Ground-state conditions that use the Hamiltonian: one C=C bond and one lone pair of the molecule C=C=C(C)NN

The molecule C₄H₈N₂ (SMILES C=C=C(C)NN, with its heavy atoms numbered from the left). Bond lengths in Å: C2–C3 1.31. We keep 6 electrons in 6 localized RHF/6-31G orbitals, and freeze the other 40. Filled in the mean field: 1 = σ(C2–C3), 2 = sp(N5), 3 = π(C2–C3). Empty: 4 = π*(C2–C3), 5 = σ*(C2–C3), 6 = outer sp(N5). Outer orbitals lie beyond the valence shells.

H = Σ h_pq E_pq + ½ Σ (pq|rs)(E_pq E_rs − δ_qr E_ps), where E_pq = a_p†a_q + b_p†b_q, and a and b annihilate up and down electrons. Our bounds are for this finite model, defined by these rounded integrals, with h_pq = h_qp, (pq|rs) = (qp|rs) = (rs|pq) and all others zero. Repulsion integrals under 6 were replaced by their mean field. All energies are in millihartree.
h11 = −3213, h22 = −2208, h33 = −2348, h44 = −2043, h55 = −1848, h66 = −1033, h12 = 12, h15 = 53, h23 = 92, h24 = −47, h25 = −5, h26 = 242, h34 = 95, h36 = −46, h45 = −3, h46 = 54, h56 = 9
(11|11) = 759, (11|22) = 269, (11|33) = 524, (11|44) = 520, (11|55) = 706, (11|66) = 259, (22|22) = 689, (22|33) = 257, (22|44) = 298, (22|55) = 281, (22|66) = 579, (33|33) = 463, (33|44) = 466, (33|55) = 518, (33|66) = 247, (44|44) = 498, (44|55) = 540, (44|66) = 281, (55|55) = 712, (55|66) = 270, (66|66) = 528
(13|13) = 69, (14|14) = 27, (15|15) = 148, (23|23) = 6, (24|24) = 31, (26|26) = 127, (34|34) = 133, (35|35) = 30, (45|45) = 45, (46|46) = 20
(11|24) = 45, (11|25) = 7, (11|26) = −24, (11|36) = 18, (11|46) = −41, (11|56) = −10, (22|15) = −33, (22|23) = −12, (22|24) = −95, (22|25) = −10, (22|26) = −158, (22|34) = −51, (22|46) = 57, (22|56) = 11, (33|15) = 7, (33|24) = 39, (33|26) = −18, (33|34) = 7, (33|36) = 11, (33|46) = −30, (33|56) = −6, (44|15) = −9, (44|24) = 35, (44|26) = −34, (44|34) = −13, (44|36) = 14, (44|46) = −31, (55|15) = −8, (55|24) = 46, (55|25) = 7, (55|26) = −28, (55|34) = −9, (55|36) = 19, (55|46) = −45, (55|56) = −10, (66|13) = −6, (66|15) = −33, (66|23) = −12, (66|24) = −72, (66|25) = −7, (66|26) = −111, (66|34) = −49, (66|46) = 44, (66|56) = 9
(13|25) = 8, (13|45) = 51, (13|56) = −9, (14|35) = 28, (15|23) = 20, (15|26) = 6, (15|34) = 108, (15|36) = −16, (15|46) = 7, (23|34) = 26, (24|26) = 38, (24|34) = 6, (24|46) = −20, (25|45) = 7, (26|34) = 7, (26|46) = −33, (34|36) = −15, (36|46) = −6, (45|56) = −9

We want to raise a lower bound on the energy E of the lowest singlet by using that it is an eigenstate, and not just any state. The variational 2-RDM (two-electron reduced density matrix) lower bound, or bootstrap, is a semidefinite program. Its unknowns are the one- and two-body moments (expectation values), and it minimizes ⟨H⟩ under conditions that the true state meets. The moments that it finds, the minimizer, need not be those of any state. They can be taken real, and averaged over spin rotations. They obey the sum rules ⟨N⟩ = 6, ⟨E_pq N⟩ = 6⟨E_pq⟩ and ⟨S²⟩ = 0, with ⟨b_p†a_q S₊⟩ = 0 since S₊ = Σ a_p†b_p annihilates a singlet. The usual conditions are ⟨O†O⟩ ≥ 0 for every O that removes two electrons (the P condition), adds two (Q) or moves one (G), and each splits into a singlet and a triplet block by the spin of O. We first tried the removal, attachment and spin-flip conditions below on top of P, Q and G, with thresholds just under the exact ones, but together they closed under 1% of the gap. So, to give them more to do, we start with P alone. At each step we try further conditions, going on to larger ones, up to a limit, if none gains much. We shortlist them by their results, and from that list keep the cheapest that gains at least half as much as the best.

For orbital 1, say, α1 = a1†a1, β1 = b1†b1, α1′ = 1 − α1, n1 = E11, m1 = 2 − n1, S1 is its spin, and z1, s1 and d1 project on zero, single and double occupation. A configuration lists the number of electrons in each orbital. The upper bound comes from a trial state, here the lowest singlet eigenvector, at −9631.851. Its main configurations, with their weights rounded down, are 222000 96.3%, 220200 2.0%, 121110 0.69%, 202002 0.35%, 022020 0.23%, 202101 0.11%. Numbers are computed in floating point unless they are called proved. Proved bounds are rounded outwards. Unproved energies and gains can be off by 1 in their last digit, as we round them so that they add up. Working uses the printed numbers, an expectation value given without working uses the unrounded moments, and a 0 may be a small number rounded.

Erdahl's T1 condition is ⟨O†O + OO†⟩ ≥ 0 for any sum O of products of three annihilators. The three-body terms cancel.
If O takes the state into sectors whose energies are all at least E + Δ, then ⟨O†[H, O]⟩ ≥ Δ⟨O†O⟩. With O a combination of single annihilators (removal) or creators (attachment), this is a matrix condition on the two-body moments, as in the extended Koopmans theorem. For spin flips, O is a combination of the a_p†b_q, and we add the same inequality for O†, which cancels the three-body terms.

We need proved thresholds Δ. The trial state proves E ≤ −9631.851, and P, Q, G and all of T1 prove these bounds on the neighbouring sectors, all rounded outwards.
Removing an electron gives a doublet, at least −9280.899. So removal energies are at least −9280.899 − (−9631.851) ≥ 350.
Adding an electron gives a doublet, at least −9274.565. So attachment energies are at least −9274.565 − (−9631.851) ≥ 357.
Flipping a spin gives a triplet, at least −9361.050. So spin-flip energies are at least −9361.050 − (−9631.851) ≥ 270.

Step 1. P alone gives −12396.895, which leaves a gap of 2765.044. We show a few of the moments, rounded, in units of 10⁻³. We mostly pick ones that differ a lot from the trial state's, or that a test below depends on.
moment | meaning | trial state | minimizer
m3 | holes in π(C2–C3) | 51 | 1981
z1 | σ(C2–C3) empty | 3 | −1977
z3 | π(C2–C3) empty | 21 | 981
m1m2 | holes in σ(C2–C3) times holes in sp(N5) | 0 | 6619
S1·S2 | spin correlation of σ(C2–C3) and sp(N5) | 0 | −2154
E42 | an electron from sp(N5) to π*(C2–C3) | −4 | −355
E51E43 | electrons from σ(C2–C3) to σ*(C2–C3) and from π(C2–C3) to π*(C2–C3) | −149 | −11
Against the trial state, the minimizer changes the terms of H that move no electrons by −2536.35. Among the others, it saves most on moving an electron from sp(N5) to π*(C2–C3) (−126.51), then an electron from sp(N5) to outer sp(N5) (−86.51), then an electron from σ(C2–C3) to σ*(C2–C3) (−55.34).

The largest Δ at which each condition holds in the trial state is 359 for removal, 361 for attachment and 273 for spin flips, and in the minimizer 917, −100 and −2. That leaves out the eigenvectors of the right-hand side's matrix with eigenvalues under 0.0001.

At each step we search separately for broken removal, attachment and spin-flip inequalities, and reserve up to two numbered tests for them in this step, and up to one in each later step, even if other kinds of test promise more. To find the other numbered tests, we scan thousands of simple inequalities at the minimizer, and pick a few that it breaks, favouring short ones with a large estimated gain.

(1) This tests the energy of flipping a spin in σ(C2–C3), with O = a1†b1. We write out the commutator's largest terms, with the moments as plain numbers, and add the others last.
⟨[O†, [H, O]]⟩ = ⟨−33 E51m2 − 20 E51E32 + 7 E51m3 − 108 E51E34 + 184 S1·S3 + 72 S1·S4 − 20 E51E23 + …⟩ = −33(−0.7147) − 20(−0.2293) + 7(0.4821) − 108(0.0286) + 184(−0.0134) + 72(−0.0334) − 20(−0.0958) + 4.88 ≈ 30.38
⟨O†O + OO†⟩ = ⟨m1 − 2 z1⟩ = 2.9772
With Δ = 270, ⟨[O†, [H, O]]⟩ − Δ⟨O†O + OO†⟩ = 30.38 − 270(2.9772) ≈ −773.46, which is impossible. The trial state gives 10.72.

(2) This tests the energy of adding an electron to π(C2–C3), with O = a3†.
⟨O†[H, O]⟩ = ⟨−244.75 m1m3 − 463 z3 − 199 m3 − 127 m2m3 + 39 E42m3 + 199.75 m3n4 − 18 E62m3 + …⟩ = −244.75(−1.9025) − 463(0.9814) − 199(1.9814) − 127(−1.8212) + 39(−0.7107) + 199.75(0.0897) − 18(−0.711) + 43.11 ≈ −105.65
⟨O†O⟩ = ⟨½ m3⟩ = 0.9907
With Δ = 357, ⟨O†[H, O]⟩ − Δ⟨O†O⟩ = −105.65 − 357(0.9907) ≈ −459.33, which is impossible. The trial state gives 16.41.

(3) X = α1′ + β1′ + α3′ takes integer values, so X(X − 1) ≥ 0.
⟨½X(X − 1)⟩ = ⟨α1′β1′ + α1′α3′ + β1′α3′⟩ = −1977 + (−480) + (−471) = −2928, which is impossible. The trial state gives 6.5.

We can ask that a few orbitals have a positive reduced density matrix, with only the electron numbers and spins that the other orbitals can complete. Its higher moments are new unknowns, shared with any other condition on those orbitals.
A condition's cost is its number of Lagrange multipliers: one for an equation or inequality, and r(r + 1)/2 for each spin block with r rows, which makes 2034 for P, Q and G. Its least eigenvalue is that of its matrix at the current minimizer, in the moments' units, with a row for each distinct product of operators. Its gain is the rise in the bound when we add it and solve again. A density matrix has a row for each allowed state. Higher moments are chosen to make the least eigenvalue as large as possible, even where kept conditions share them.
To search for good orbitals for a type of condition, we estimate the gains of many choices, solve with up to three of the most promising, and list the best. Other candidates may just take the orbitals of a numbered test. In all we solve with 14 conditions, and list 12.
condition | cost | least eigenvalue | gain
(3) alone | 1 | – | 1384.007
(1) alone | 1 | – | 744.862
(2) alone | 1 | – | 735.126
density matrix of {1,3} | 15 | −494 | 1612.181
attachment energies ≥ 357 | 21 | – | 944.899
removal energies ≥ 350 | 21 | – | 0.000
density matrix of {1,2,3} | 105 | −361 | 2269.518
triplet Q | 120 | −500 | 1577.040
singlet Q | 231 | −1998 | 2540.608
singlet G | 666 | −5997 | 2751.659
spin-flip energies ≥ 270 | 666 | – | 1325.132
triplet G | 666 | −2998 | 2628.604
We keep (3) alone, and the gap falls to 1381.037.

Step 2.
moment | meaning | trial state | minimizer
m2 | holes in sp(N5) | 11 | 324
z2 | sp(N5) empty | 5 | −662
S1·S3 | spin correlation of σ(C2–C3) and π(C2–C3) | −3 | 736
S2·S3 | spin correlation of sp(N5) and π(C2–C3) | −1 | −1068
E32 | an electron from sp(N5) to π(C2–C3) | −7 | −951
With K = n4 + n5 + n6 electrons excited, ⟨K(K − 1)⟩/⟨K⟩ would be 1 for double excitations alone. It is 1.03 in the trial state and 2.02 in the minimizer, whose excitations come in larger bunches.

(4) This tests the energy of flipping a spin in sp(N5), with O = a2†b2.
⟨[O†, [H, O]]⟩ = ⟨−80 E32 − 158 E62m2 − 20 E51E23 + 45 E42m1 + 16 S2·S3 − 46 E42n5 − 12 E32m2 + …⟩ = −80(−0.9513) − 158(−0.2044) − 20(−1.4051) + 45(0.4389) + 16(−1.0684) − 46(0.2896) − 12(−0.761) + 15.46 ≈ 150.43
⟨O†O + OO†⟩ = ⟨m2 − 2 z2⟩ = 1.6474
With Δ = 270, ⟨[O†, [H, O]]⟩ − Δ⟨O†O + OO†⟩ = 150.43 − 270(1.6474) ≈ −294.37, which is impossible. The trial state gives 0.68.

(5) An orbital that is empty or doubly occupied acts as a spin ½ (Anderson's pseudospin), which adding a pair flips. W = ¼[(n1 − 1)(n2 − 1) − (E12² + E21²)] is a product of the pseudospins of σ(C2–C3) and sp(N5). It is ¼ or −¾ if neither is singly occupied, and otherwise 0. So W ≤ ¼(1 − s2).
⟨¼(1 − s2) − W⟩ = ⟨¼ m1 + ½ z2 − ¼ m1m2 + ½ E21²⟩ = ¼(−777) + ½(−662) − ¼(1269) + ½(−298) = −991.5, which is impossible. The trial state gives 5.9.

T2 is like T1, but for products of a creator followed by two annihilators. T2′ extends T2 by letting each of its two squares add its own single annihilators, on any of the same orbitals, to O. Braces limit O to some orbitals. The stability condition is ⟨[O†, [H, O]]⟩ ≥ 0 for every combination O of the E_pq, which keeps N and S and so can't lower the energy.
We solve with 16 conditions, and list 12.
condition | cost | least eigenvalue | gain
(4) alone | 1 | – | 182.354
(5) alone | 1 | – | 130.708
removal energies ≥ 350 | 21 | – | 0.000
attachment energies ≥ 357 | 21 | – | 46.647
T2′ on {1,2} | 81 | −1998 | 687.546
density matrix of {1,2,3} | 105 | −303 | 885.511
triplet Q | 120 | −499 | 481.013
singlet Q | 231 | −1628 | 1172.866
triplet G | 666 | −2375 | 1244.597
stability condition | 666 | – | 0.000
spin-flip energies ≥ 270 | 666 | – | 445.841
singlet G | 666 | −3262 | 1367.652
The last addition has cut the gain of attachment energies ≥ 357 from 944.899 to 46.647. We keep T2′ on {1,2}, and the gap falls to 693.491.

Step 3.
moment | meaning | trial state | minimizer
m3 | holes in π(C2–C3) | 51 | 393
S1·S3 | spin correlation of σ(C2–C3) and π(C2–C3) | −3 | 182
E32 | an electron from sp(N5) to π(C2–C3) | −7 | −874
E42 | an electron from sp(N5) to π*(C2–C3) | −4 | 19
E31² | a pair from σ(C2–C3) to π(C2–C3) | 5 | −1816

(6) This tests the energy of adding an electron to sp(N5), π(C2–C3) and π*(C2–C3), with O = a2† + 2 a3† − a4†.
⟨O†[H, O]⟩ = ⟨1036.5 E32m2 + 748 E32m1 + 985.75 m3n4 + 600.5 E32 − 1838 z3 − 1082.5 m3 − 753.5 E42m2 + …⟩ = 1036.5(−1.0963) + 748(1.3975) + 985.75(0.544) + 600.5(−0.8743) − 1838(0.243) − 1082.5(0.3934) − 753.5(−0.5418) + 1119.82 ≈ 575.82
⟨O†O⟩ = ⟨1 + ½ m2 + 2 m3 − ½ n4 − 2 E32 + E42 + 2 E43⟩ = 4.4477
With Δ = 357, ⟨O†[H, O]⟩ − Δ⟨O†O⟩ = 575.82 − 357(4.4477) ≈ −1012.01, which is impossible. The trial state gives 100.26.

(7) W = ¼[(n1 − 1)(n3 − 1) − (E13² + E31²)] is a product of the pseudospins of σ(C2–C3) and π(C2–C3). It is ¼ or −¾ if neither is singly occupied, and otherwise 0. So W ≤ ¼(1 − s1).
⟨¼(1 − s1) − W⟩ = ⟨¼ m3 + ½ z1 − ¼ m1m3 + ½ E31²⟩ = ¼(393) + ½(12) − ¼(−24) + ½(−1816) ≈ −798, which is impossible. The trial state gives 14.5.

We solve with 15 conditions, and list 11.
condition | cost | least eigenvalue | gain
(6) alone | 1 | – | 52.403
density matrix of {1,3} | 15 | −400 | 109.748
removal energies ≥ 350 | 21 | – | 18.740
attachment energies ≥ 357 | 21 | – | 61.322
T2′ on {1,3} | 81 | −1797 | 107.222
density matrix of {2,3,4} | 105 | −108 | 286.173
triplet Q | 120 | −485 | 253.969
singlet Q | 231 | −1380 | 500.403
singlet G | 666 | −2300 | 680.134
triplet G | 666 | −1832 | 584.816
spin-flip energies ≥ 270 | 666 | – | 322.856
The last addition has raised the gain of removal energies ≥ 350 from 0.000 to 18.740. We keep singlet Q, and the gap falls to 193.088.

Step 4.
moment | meaning | trial state | minimizer
m3 | holes in π(C2–C3) | 51 | 205
n4 | electrons in π*(C2–C3) | 53 | 224
E43² | a pair from π(C2–C3) to π*(C2–C3) | −285 | −557
E41E13 | electrons from σ(C2–C3) to π*(C2–C3) and from π(C2–C3) to σ(C2–C3) | 0 | 730
E51E43 | electrons from σ(C2–C3) to σ*(C2–C3) and from π(C2–C3) to π*(C2–C3) | −149 | −711
Against the trial state, the minimizer changes the terms of H that move no electrons by +153.62. Among the others, it saves most on moving two electrons from σ(C2–C3) and π(C2–C3) to π*(C2–C3) and σ*(C2–C3) (−101.75), then an electron from π(C2–C3) to π*(C2–C3) (−71.90), then a pair from π(C2–C3) to π*(C2–C3) (−36.29).
⟨K(K − 1)⟩/⟨K⟩ is 2.06, against 1.03 in the trial state.

(8) This tests the energy of flipping a spin in σ(C2–C3), π(C2–C3) and π*(C2–C3), with O = −a1†b1 + a3†b4 + a4†b3.
⟨[O†, [H, O]]⟩ = ⟨798 − 256 E41E13 − (496/3) E51E43 + 128 E43m1 − 402 m3 − 367 n4 − (290/3) E41E53 + …⟩ = 798 − 256(0.7302) − (496/3)(−0.711) + 128(0.7196) − 402(0.2051) − 367(0.2241) − (290/3)(0.3614) + 42.59 ≈ 663.69
⟨O†O + OO†⟩ = ⟨2 + m1 − m3 − n4 − 2 z1 + m3n4 + (4/3) S3·S4 − (4/3) E43m1 + (8/3) E41E13 − 2 E43²⟩ = 4.0481
With Δ = 270, ⟨[O†, [H, O]]⟩ − Δ⟨O†O + OO†⟩ = 663.69 − 270(4.0481) ≈ −429.3, which is impossible. The trial state gives 81.82. Mixing in 429.3/511.12 ≈ 84% of the trial state would repair it, so alone it can close at most that much of the gap.

(9) This tests the amplitude for moving an electron from π(C2–C3) to π*(C2–C3) with the G operators u = a2†a4, v = a3†a4 and w = α1′.
⟨u†u⟩ = ⟨α2′α4⟩ = 52
⟨v†v⟩ = ⟨α3′α4⟩ = 78
⟨w†w⟩ = ⟨α1′⟩ = 30
⟨u†v⟩ = ⟨−a3†a2α4⟩ = 46
⟨u†w⟩ = ⟨a4†a2α1′⟩ = 168
⟨v†w⟩ = ⟨a4†a3α1′⟩ = 242
For O = u + v − w, ⟨O†O⟩ = 52 + 78 + 30 + 2(46) − 2(168) − 2(242) = −568, which is impossible. The trial state gives 38.

We solve with 11 conditions, and list 9.
condition | cost | least eigenvalue | gain
(9) alone | 1 | – | 48.033
(8) alone | 1 | – | 23.126
attachment energies ≥ 357 | 21 | – | 2.240
removal energies ≥ 350 | 21 | – | 0.206
density matrix of {2,3,4} | 105 | −34 | 63.378
triplet Q | 120 | −307 | 109.249
singlet G | 666 | −860 | 188.118
spin-flip energies ≥ 270 | 666 | – | 77.767
triplet G | 666 | −161 | 110.923
We keep triplet Q, and the gap falls to 83.839.

Step 5. The unit is now 10⁻⁴.
moment | meaning | trial state | minimizer
m1 | holes in σ(C2–C3) | 124 | 618
m1m3 | holes in σ(C2–C3) times holes in π(C2–C3) | 77 | 1244
n4n5 | electrons in π*(C2–C3) times electrons in σ*(C2–C3) | 77 | 1232
E41E53 | electrons from σ(C2–C3) to π*(C2–C3) and from π(C2–C3) to σ*(C2–C3) | 105 | 3355
E51E43 | electrons from σ(C2–C3) to σ*(C2–C3) and from π(C2–C3) to π*(C2–C3) | −1490 | −6854
⟨K(K − 1)⟩/⟨K⟩ is 3.43, against 1.03 in the trial state.

(10) This tests the energy of flipping a spin in σ(C2–C3) and σ*(C2–C3), with O = a1†b1 + a5†b5.
⟨[O†, [H, O]]⟩ = ⟨−(112/3) E51E43 − (224/3) E41E53 + 184 S1·S3 + 24 E54E65 + 12 E64n5 + 120 S4·S5 − 68 E51E34 + …⟩ = −(112/3)(−0.6854) − (224/3)(0.3355) + 184(−0.001) + 24(0.0061) + 12(−0.0115) + 120(−0.001) − 68(−0.0013) + 0.09 ≈ 0.42
⟨O†O + OO†⟩ = ⟨m1 + n5 − 2 z1 − 2 d5 + (8/3) S1·S5⟩ = 0.0116
With Δ = 270, ⟨[O†, [H, O]]⟩ − Δ⟨O†O + OO†⟩ = 0.42 − 270(0.0116) ≈ −2.71, which is impossible. The trial state gives 4.92. So alone it can close at most 2.71/7.63 ≈ 36% of the gap.

(11) This tests the amplitude for moving two electrons from σ(C2–C3) and π(C2–C3) to π*(C2–C3) and σ*(C2–C3) with the T1 operators u = a1a4b4, v = a3b4a5, w = b3a4a5 and x = a1a3b3, writing (u,v) for ⟨u†v + vu†⟩.
(u,u) = ⟨α1α4β4 + α1′α4′β4′⟩ = ⟨α1′ − α1′α4 − α1′β4 + α4β4⟩ = 309 − 305 − 305 + 349 = 48
(v,v) = ⟨α3β4α5 + α3′β4′α5′⟩ = ⟨α3′ − α3′β4 − α3′α5 + β4α5⟩ = 332 − 327 − 307 + 311 = 9
(w,w) = ⟨β3α4α5 + β3′α4′α5′⟩ = ⟨β3′ − β3′α4 − β3′α5 + α4α5⟩ = 332 − 327 − 307 + 305 = 3
(x,x) = ⟨α1α3β3 + α1′α3′β3′⟩ = ⟨1 − α1′ − α3′ − β3′ + α1′α3′ + α1′β3′ + α3′β3′⟩ = 10000 − 309 − 332 − 332 + 308 + 314 + 354 = 10003
(u,v) = ⟨−a3†a5†a4a1⟩ = −2
(u,w) = ⟨−a5†b3†b4a1⟩ = 4
(u,x) = ⟨a4†b4†b3a3⟩ = −1812
(v,w) = ⟨−a3†b4†b3a4⟩ = −3
(v,x) = ⟨a5†b4†b3a1⟩ = −1726
(w,x) = ⟨a4†a5†a3a1⟩ = 1701
For O = 3u + 3v − 3w + x, (O,O) = 9(48) + 9(9) + 9(3) + 10003 + 18(−2) − 18(4) + 6(−1812) − 18(−3) + 6(−1726) − 6(1701) = −20945, which is impossible. The trial state gives 2547.

Three sets in braces give the orbitals for each of O's three factors.
We solve with 14 conditions, and list 10.
condition | cost | least eigenvalue | gain
(10) alone | 1 | – | 0.169
(11) alone | 1 | – | 39.276
attachment energies ≥ 357 | 21 | – | 0.000
removal energies ≥ 350 | 21 | – | 0.176
T2′ on {2,3} | 81 | −128 | 0.712
T1 on {1,3}{3,4}{3,4,5} | 101 | −832 | 45.573
density matrix of {1,3,5} | 105 | −28 | 27.671
triplet G | 666 | −114 | 1.832
singlet G | 666 | −2840 | 79.598
spin-flip energies ≥ 270 | 666 | – | 1.363
We keep T1 on {1,3}{3,4}{3,4,5}, and the gap falls to 38.266.

How much does the threshold matter? The least spin-flip energy, from the sectors' lowest eigenvalues, is 272.3. We impose the spin-flip condition with several thresholds, valid or not.
Δ | bound at the start | with our other additions
70 | −11257.185 | −9670.117
270 | −11071.763 | −9670.117
277 | −11069.551 | −9670.090
292 | −11064.615 | −9669.151
372 | −11015.875 | over 100 above the trial state
From Δ = 372 on, a result lies above the trial state's −9631.851. So a threshold that is only guessed can give a false bound.

Our five additions cost 534. Leaving out each addition in turn would lose 0.000, 2.280, 327.700, 51.127 and 45.573. So (3) could now be dropped. For comparison, P, Q and G leave 1.625 alone, or 0.028 with all of T2′.

For the conditions that we kept, the Lagrange multipliers write H as a constant plus terms with nonnegative expectation values (a sum-of-squares certificate, too long to print). Rounding them and the trial state, checking in exact arithmetic and rounding the result outwards proves −9670.118 ≤ E ≤ −9631.851.
Evaluating the certificate in the trial state shows where the remaining gap is, rounded so as to add up: 12.378 in P, 0.341 in T2′ on {1,2}, 9.754 in singlet Q, 8.930 in triplet Q and 6.863 in T1 on {1,3}{3,4}{3,4,5}. The other condition has under 0.001.